Chiral Rabi model with a Stark term: lowest level of a sector

A doublet (σz = ±1, σ₊ = σ₋† = |↑⟩⟨↓|) couples to untruncated oscillators a and b. In units of a's quantum,
H = a†a + 1.25b†b + 2.5σz + 0.1σz a†a + 0.6(aσ₊ + a†σ₋) + 0.6(b†σ₊ + bσ₋).
Enclose the lowest energy E among the states that H connects to |0,0,↓⟩ (no quanta in a, none in b).

Bounds are rounded outwards (lower ones down, upper ones up). Gaps, misses and percentage errors come from the printed numbers.

aσ₊ annihilates |0,0,↓⟩, and b†σ₊ and a†σ₋ alternately generate |0,0,↓⟩, |0,1,↑⟩, |1,1,↓⟩, |1,2,↑⟩, |2,2,↓⟩, …. In this chain d(n) = ⟨n|H|n⟩ and β(n) = ⟨n−1|H|n⟩², counting sites from 0.
|j,j,↓⟩: d(2j) = j + 1.25j − 2.5 − 0.1j = 2.15j − 2.5, β(2j) = 0.36j.
|j,j+1,↑⟩: d(2j+1) = j + 1.25(j+1) + 2.5 + 0.1j = 2.35j + 3.75, β(2j+1) = 0.36(j+1).
Thus d = −2.5, 3.75, −0.35, 6.1, 1.8, 8.45, 3.95, 10.8, … and β = 0, 0.36, 0.36, 0.72, 0.72, 1.08, 1.08, 1.44, ….

For any weight q > 0, a link can lower the energy by at most qψ(n)² + (β/q)ψ(n−1)², by a completed square. So H ≥ diag R, with R(n) = d(n) − q(n) − β(n+1)/q(n+1) and q(0) = 0. The weights q(2j) = 2j and q(2j+1) = 2(j+1) give
R(2j) = 2.15j − 2.5 − 2j − 0.18 = 0.15j − 2.68,
R(2j+1) = 2.35j + 3.75 − 2(j+1) − 0.18 = 0.35j + 1.57.
So R = −2.68, 1.57, −2.53, 1.92, −2.38, … and E ≥ R(0) = −2.68.

Now keep sites 0 to 3 exact. Beyond site 3, R(n) ≥ R(4) = −2.38 ≥ x = −2.5588, so there the pivots of H − x, eliminated inwards by p(n) = d(n) − x − β(n+1)/p(n+1), are at least q(n). From q(4) = 4, rounding down:
p(3): 8.6588 − 0.72/4 → 8.4788
p(2): 2.2088 − 0.72/8.4788 → 2.1238
p(1): 6.3088 − 0.36/2.1238 → 6.1392
p(0): 0.0588 − 0.36/6.1392 → 0.0001
All are positive, so E ≥ −2.5588. The state ψ = (100, −10, 3) has Σψ² = 10109 and Σdψ² = −25000 + 375 − 3.15 = −24628.15, and the links subtract 2(1000√0.36 + 30√0.36) ≥ 1236, so ⟨H⟩ ≤ (−24628.15 − 1236)/10109 ≤ −2.5585.

The coupling lowers the level by S = d(0) − E ≈ 0.0586. Each row is a separate certificate, whose pivots keep more digits than the worked ones.
last site kept | lower (pivots) | upper (chain cut there) | gap/S | time
1 | −2.5588 | −2.5570 | 0.031 | 3 ms
2 | −2.55872 | −2.55857 | 0.0026 | 3 ms
3 | −2.5586403 | −2.5586389 | 2.4e-5 | 3 ms
4 | −2.558640207 | −2.558640152 | 9.4e-7 | 3 ms

The bound −2.68 misses by 207% of S, of which 33% is ⟨R⟩ − R(0) and 67% the dropped squares. Uncertified, ⟨a†a⟩ ≈ 7.63e-4, ⟨b†b⟩ ≈ 0.0102 and ⟨σz⟩ ≈ −0.981.

Second-order perturbation theory about site 0 gives −2.5 − 0.36/6.25 ≈ −2.557600, which is too high by 1.8% of S. Fourth order adds (0.36/6.25²)(0.36/6.25 − 0.36/2.15) ≈ −0.001012, and the sum, −2.558612, is too high by 0.048% of S.

With the couplings scaled by λ, new round weights, and the miss and S taken from each row's upper bound:
λ | bound from the least R | E | its miss/S
0.25 | −2.51125 | [−2.50361, −2.50360] | 213%
0.5 | −2.5450 | [−2.5145, −2.5144] | 213%
1.5 | −2.905 | [−2.636, −2.635] | 200%
2 | −3.220 | [−2.749, −2.748] | 190%
3 | −4.120 | [−3.125, −3.124] | 160%